Interstitial ordering on the stretched diamond lattice, with V₁, V₂, V₃, V₄ and V₄′

The infinite stretched diamond lattice has sites (0,0,0), (1,1,1), repeated with periods (2,2,0), (2,−2,0) and (2,0,2), with metric R² = x² + y² + 3z². Each site has an occupation n = 0 or 1, and H = Σ V nᵢnⱼ, counting each pair once, with couplings labelled by symmetry class. The particles model guest atoms in the octahedral holes of an anatase framework, ignoring any lower symmetry of the host.

class | R² | example | pairs per site
1 | 5 | (0,0,0) to (1,1,1) | 2
2 | 8 | (0,0,0) to (2,2,0) | 2
3 | 13 | (0,0,0) to (−3,1,1) | 4
4 | 16 | (0,0,0) to (2,0,2), Δz = ±2 | 4
4′ | 16 | (0,0,0) to (4,0,0), Δz = 0 | 2

Bound the least energy per site E₀ at each filling θ from 0 to 1/2, for (V₁, V₂, V₃, V₄, V₄′) = (20, −12, 5, 7, 4), (20, 13, −6, 2, 5), (4, 1, 1, 1, −1) and (5, 4, 2, 1, 1).

With spatial averages θ = ⟨n⟩ and P = ⟨nᵢnⱼ⟩, the energy per site is E = 2V₁P₁ + 2V₂P₂ + 4V₃P₃ + 4V₄P₄ + 2V₄′P₄′. An inequality that holds in every state of a small cluster can be averaged over all the cluster's symmetry images. That makes it a linear constraint on these moments in any configuration, periodic or not. Below, a, b, c, … are the values on a cluster's sites, in order, and brackets give the classes of their pairs. Coexisting domains of two structures attain the chord between their points (θ, E). Kanamori's method proves a chord to be E₀ by writing E minus the chord as a sum of nonnegative terms.

For (20, −12, 5, 7, 4), E = 40P₁ − 24P₂ + 20P₃ + 28P₄ + 8P₄′. A search of periodic cells suggests these structures, with moments (θ, P₁, P₂, P₃, P₄, P₄′):
I: the empty lattice; (0, 0, 0, 0, 0, 0); E = 0
II: particles only where z ≡ 0 mod 3 (6-site cell); (1/3, 0, 1/3, 0, 0, 1/3); E = −16/3
III: particles only where x ≡ 0 mod 2 (2-site cell); (1/2, 0, 1/2, 0, 1/2, 1/2); E = 6

On the pair a (0,0,0), b (4,0,0) [in class 4′], L₁ = ⟨b(1−a)⟩ = θ − P₄′ ≥ 0.
On the right triangle a (0,0,0), b (4,0,0), c (2,2,0) [ac, bc in class 2; ab in 4′], the integer N = a+b−c has ⟨N⟩ = θ and ⟨N²⟩ = 3θ − 4P₂ + 2P₄′, so N(N−1) ≥ 0 gives L₂ = θ − 2P₂ + P₄′ ≥ 0.
Chord I–II is exact, as E + 16θ = 4L₁ + 12L₂ + 40P₁ + 20P₃ + 28P₄ ≥ 0.
On (0,0,0), (−3,1,1), (0,2,2) [ab, bc in 3; ac in 4], (a+b+c−1)(a+b+c−2) ≥ 0 gives L₃ = 1 − 3θ + 2P₃ + P₄ ≥ 0.
On (0,0,0), (1,1,1), (2,0,2) [ab, bc in 1; ac in 4], (a+b+c−1)(a+b+c−2) ≥ 0 gives L₄ = 1 − 3θ + 2P₁ + P₄ ≥ 0.
Chord II–III is exact, as E − (68θ − 28) = 4L₁ + 12L₂ + 10L₃ + 18L₄ + 4P₁ ≥ 0.

So at chemical potential μ the ground state has θ = 1/3 for −16 < μ < 68. A linear program at fixed θ also bounds E₀, starting from the range that the one-site moment leaves each term alone (Fréchet's inequalities). The table gives its bound at the θ of II and III as larger clusters are admitted, and the worst gap there, relative to the 40/3 by which II beats a random arrangement with the same θ, which has E = 8.

θ | 1/3 | 1/2 | gap
each term alone (Fréchet) | −8 | −12 | 135%
plus L on ≤ 3 sites | −16/3 | 6 | 0

For (20, 13, −6, 2, 5), E = 40P₁ + 26P₂ − 24P₃ + 8P₄ + 10P₄′. The candidates are:
I: θ = 0, E = 0
IV: particles only where 2x − y ≡ 0 mod 5 (10-site cell); (1/5, 0, 0, 1/10, 0, 0); E = −12/5
V: particles only at (0,0,0), (1,5,1), with periods (2,0,2), (4,4,0), (−2,4,2) (8-site cell); (1/4, 0, 0, 1/8, 1/16, 0); E = −5/2
VI: particles only where y ≡ 0 mod 3 (6-site cell); (1/3, 0, 0, 1/6, 1/6, 1/6); E = −1
VII: particles only where x + y − z ≡ 0, 5 mod 8 (4-site cell); (1/2, 1/8, 1/4, 3/8, 1/4, 0); E = 9/2

On (0,0,0), (2,2,0), (3,−1,1) [ab in 2; ac, bc in 3], (a+b−c)(a+b−c−1) ≥ 0 gives L₅ = θ + P₂ − 2P₃ ≥ 0.
Chord I–IV is exact, as E + 12θ = 12L₅ + 40P₁ + 14P₂ + 8P₄ + 10P₄′ ≥ 0.
On a (0,0,0), b (2,2,0), c (1,1,1), d (2,0,2), e (0,2,2) [ac, bc, cd, ce in 1; ab, de in 2; ad, ae, bd, be in 4], N = a+b+c+d+e has ⟨N⟩ = 5θ and ⟨N²⟩ = 5θ + 8P₁ + 4P₂ + 8P₄, so (N−1)(N−2) ≥ 0 gives L₆ = 1 − 5θ + 4P₁ + 2P₂ + 4P₄ ≥ 0.
Chord IV–V is exact, as E − (−2θ − 2) = 12L₅ + 2L₆ + 32P₁ + 10P₂ + 10P₄′ ≥ 0.
On the tetrahedron a (0,0,0), b (2,2,0), c (3,−1,1), d (1,1,1) [ad, bd in 1; ab, cd in 2; ac, bc in 3], N = a+b−c+d has ⟨N⟩ = 2θ and ⟨N²⟩ = 4θ + 4P₁ − 4P₃, so N(N−1) ≥ 0 gives L₇ = θ + 2P₁ − 2P₃ ≥ 0.
On the square a (2,−2,0), b (0,0,0), c (4,0,0), d (2,2,0) [ab, ac, bd, cd in 2; ad, bc in 4′], N = a+b+c+d has ⟨N⟩ = 4θ and ⟨N²⟩ = 4θ + 8P₂ + 4P₄′, so (N−1)(N−2) ≥ 0 gives L₈ = 1 − 4θ + 4P₂ + 2P₄′ ≥ 0.
Chord V–VI is exact, as E − (18θ − 7) = 2L₅ + 2L₆ + 10L₇ + 5L₈ + 12P₁ ≥ 0.
On (0,0,0), (1,1,1), (−2,0,2) [ab in 1; bc in 3; ac in 4], (a+b−c)(a+b−c−1) ≥ 0 gives L₉ = θ + P₁ − P₃ − P₄ ≥ 0.
On the sites of L₆, N = a+b+2c+d+e has ⟨N⟩ = 6θ and ⟨N²⟩ = 8θ + 16P₁ + 4P₂ + 8P₄, so (N−2)(N−3) ≥ 0 gives L₁₀ = 3 − 11θ + 8P₁ + 2P₂ + 4P₄ ≥ 0.
Chord VI–VII is exact, as E − (33θ − 12) = (4/3)L₅ + 10L₇ + 5L₈ + (4/3)L₉ + (7/3)L₁₀ ≥ 0.
So θ = 1/5 for −12 < μ < −2, θ = 1/4 for −2 < μ < 18 and θ = 1/3 for 18 < μ < 33. At θ = 1/2 the linear program's bound, with Fréchet's inequalities always kept, drops from 9/2 to 4 without L₅, 2 without L₈ and 25/6 without L₉. No other single L matters there.

For (4, 1, 1, 1, −1), E = 8P₁ + 2P₂ + 4P₃ + 4P₄ − 2P₄′. The candidates are:
I: θ = 0, E = 0
VIII: particles only where 3x − z ≡ 0 mod 12 (12-site cell); (1/6, 0, 0, 0, 0, 1/6); E = −1/3
II: θ = 1/3, E = 0
III: θ = 1/2, E = 2

Chord I–VIII is exact, as E + 2θ = 2L₁ + 8P₁ + 2P₂ + 4P₃ + 4P₄ ≥ 0.
On a (0,0,0), b (−2,2,0), c (−1,−1,1), d (1,1,1), e (−2,0,2), f (0,2,2) [ac, ad, ce, df in 1; ab, cd, ef in 2; bc, bd, cf, de in 3; ae, af, be, bf in 4], N = a+b+c+d+e+f has ⟨N⟩ = 6θ and ⟨N²⟩ = 6θ + 8P₁ + 6P₂ + 8P₃ + 8P₄, so (N−1)(N−2) ≥ 0 gives L₁₁ = 1 − 6θ + 4P₁ + 3P₂ + 4P₃ + 4P₄ ≥ 0.
Chord VIII–II is exact, as E − (2θ − 2/3) = 2L₁ + (2/3)L₁₁ + (16/3)P₁ + (4/3)P₃ + (4/3)P₄ ≥ 0.
On (0,0,0), (4,0,0), (1,1,1) [ac in 1; bc in 3; ab in 4′], (a−b+c)(a−b+c−1) ≥ 0 gives L₁₂ = θ + P₁ − P₃ − P₄′ ≥ 0.
On the tetrahedron a (3,1,−1), b (2,−2,0), c (0,0,0), d (1,1,1) [cd in 1; bc in 2; ab, ac, bd in 3; ad in 4], N = a+b+c+d has ⟨N⟩ = 4θ and ⟨N²⟩ = 4θ + 2P₁ + 2P₂ + 6P₃ + 2P₄, so (N−1)(N−2) ≥ 0 gives L₁₃ = 1 − 4θ + P₁ + P₂ + 3P₃ + P₄ ≥ 0.
Chord II–III is exact, as E − (12θ − 4) = 2L₄ + 2L₁₂ + 2L₁₃ ≥ 0.
So θ = 1/6 for −2 < μ < 2 and θ = 1/3 for 2 < μ < 12. At θ = 1/2 the linear program's bound drops from 2 to 9/5 without L₄, 15/8 without L₁₂ and 3/2 without L₁₃. No other single L matters there.

For (5, 4, 2, 1, 1), E = 10P₁ + 8P₂ + 8P₃ + 4P₄ + 2P₄′. The candidates are:
I: θ = 0, E = 0
IX: particles only at (0,0,0), (3,3,1), with periods (2,4,−2), (−2,4,2), (6,0,2) (16-site cell); (1/8, 0, 0, 0, 0, 0); E = 0
X: particles only where y ≡ 1 mod 4 (4-site cell); (1/4, 0, 0, 0, 1/8, 1/4); E = 1
VI: θ = 1/3, E = 7/3
XI: particles only where 2x + z ≡ 0, 2 mod 5 (10-site cell); (2/5, 1/10, 0, 1/5, 3/20, 3/10); E = 19/5
XII: particles only where y ≡ 0, 3 mod 4 (4-site cell); (1/2, 1/4, 0, 1/4, 1/4, 1/2); E = 13/2

Chord I–IX is exact, as E = 10P₁ + 8P₂ + 8P₃ + 4P₄ + 2P₄′ ≥ 0.
On a (1,−1,−1), b (3,1,−1), c (2,−2,0), d (0,0,0), e (4,0,0), f (2,2,0), g (3,−1,1), k (1,1,1) [ac, ad, be, bf, cg, dk, eg, fk in 1; ab, cd, ce, df, ef, gk in 2; ae, af, bc, bd, ck, dg, ek, fg in 3; ag, ak, bg, bk in 4; cf, de in 4′], N = a+b+c+d+e+f+g+k has ⟨N⟩ = 8θ and ⟨N²⟩ = 8θ + 16P₁ + 12P₂ + 16P₃ + 8P₄ + 4P₄′, so (N−1)(N−2) ≥ 0 gives L₁₄ = 1 − 8θ + 8P₁ + 6P₂ + 8P₃ + 4P₄ + 2P₄′ ≥ 0.
Chord IX–X is exact, as E − (8θ − 1) = L₁₄ + 2P₁ + 2P₂ ≥ 0.
On the sites of L₁₄, N = a+b+c+d+e+f+g+k has ⟨N⟩ = 8θ and ⟨N²⟩ = 8θ + 16P₁ + 12P₂ + 16P₃ + 8P₄ + 4P₄′, so (N−2)(N−3) ≥ 0 gives L₁₅ = 3 − 16θ + 8P₁ + 6P₂ + 8P₃ + 4P₄ + 2P₄′ ≥ 0.
Chord X–VI is exact, as E − (16θ − 3) = L₁₅ + 2P₁ + 2P₂ ≥ 0.
On the sites of L₇, N = a+b+c+d has ⟨N⟩ = 4θ and ⟨N²⟩ = 4θ + 4P₁ + 4P₂ + 4P₃, so (N−1)(N−2) ≥ 0 gives L₁₆ = 1 − 4θ + 2P₁ + 2P₂ + 2P₃ ≥ 0.
On a (1,−1,−1), b (2,−2,0), c (0,0,0), d (4,0,0), e (2,2,0), f (3,−1,1), g (1,1,1) [ab, ac, bf, cg, df, eg in 1; bc, bd, ce, de, fg in 2; ad, ae, bg, cf, dg, ef in 3; af, ag in 4; be, cd in 4′], N = a+b+c+d+e+f+g has ⟨N⟩ = 7θ and ⟨N²⟩ = 7θ + 12P₁ + 10P₂ + 12P₃ + 4P₄ + 4P₄′, so (N−2)(N−3) ≥ 0 gives L₁₇ = 3 − 14θ + 6P₁ + 5P₂ + 6P₃ + 2P₄ + 2P₄′ ≥ 0.
On the sites of L₁₄, N = a+b+c+d+e+f+g+k has ⟨N⟩ = 8θ and ⟨N²⟩ = 8θ + 16P₁ + 12P₂ + 16P₃ + 8P₄ + 4P₄′, so (N−3)(N−4) ≥ 0 gives L₁₈ = 3 − 12θ + 4P₁ + 3P₂ + 4P₃ + 2P₄ + P₄′ ≥ 0.
On a (2,0,−2), b (0,2,−2), c (1,−1,−1), d (−1,1,−1), e (3,1,−1), f (1,3,−1), g (2,−2,0), k (0,0,0), l (4,0,0), m (−2,2,0), o (2,2,0), p (0,4,0), r (3,−1,1), s (1,1,1), add these lines, whose means follow the arrows:
  −2(r + s) − 3(a + b + c + d + e + f + g + l + m + p) − 5(k + o) → −44θ
  2(ac + ae + dm + fp) + bd + bf + cg + ck + dk + el + eo + fo + gr + ks + lr + os → 20P₁
  2(ce + df + gl + ko + mp + rs) + ab + gk + km + lo + op → 17P₂
  2(dp + fm) + bc + be + cl + co + do + eg + ek + fk + gs + kr + ls + or → 16P₃
  ag + ak + al + ao + bk + bm + bo + bp → 8P₄
  go + kl + kp + mo → 4P₄′
Over 2¹⁴ states the least sum is −10, so L₁₉ = 10 − 44θ + 20P₁ + 17P₂ + 16P₃ + 8P₄ + 4P₄′ ≥ 0.
On a cluster of 16 sites, optimized weights (not listed), checked on all 2¹⁶ states, give L₂₀ = 36 − 157θ + 74P₁ + 54P₂ + 52P₃ + 32P₄ + 14P₄′ ≥ 0.
Chord VI–XI is not proved: E − (22θ − 763/152) = (7/152)L₁₅ + (4/19)L₁₆ + (2/19)L₁₇ + (9/76)L₁₈ + (4/19)L₁₉ + (1/19)L₂₀ ≥ 0 falls 3/152 short, at moments (3/8, 23/304, 3/76, 41/304, 11/76, 1/4) for which no structure was found.
On (0,0,0), (2,2,0), (1,1,1) [ac, bc in 1; ab in 2], (a+b+c−1)(a+b+c−2) ≥ 0 gives L₂₁ = 1 − 3θ + 2P₁ + P₂ ≥ 0.
Chord XI–XII is exact, as E − (27θ − 7) = 2L₁₈ + L₂₁ + P₂ ≥ 0.
So θ = 1/8 for 0 < μ < 8 and θ = 1/4 for 8 < μ < 16. This leaves out the structures next to an unproved chord. At θ = 1/2 the linear program's bound drops from 13/2 to 583/98 without L₁₈ and 45/7 without L₂₁. No other single L matters there.

The searches whose results were kept took 1 s.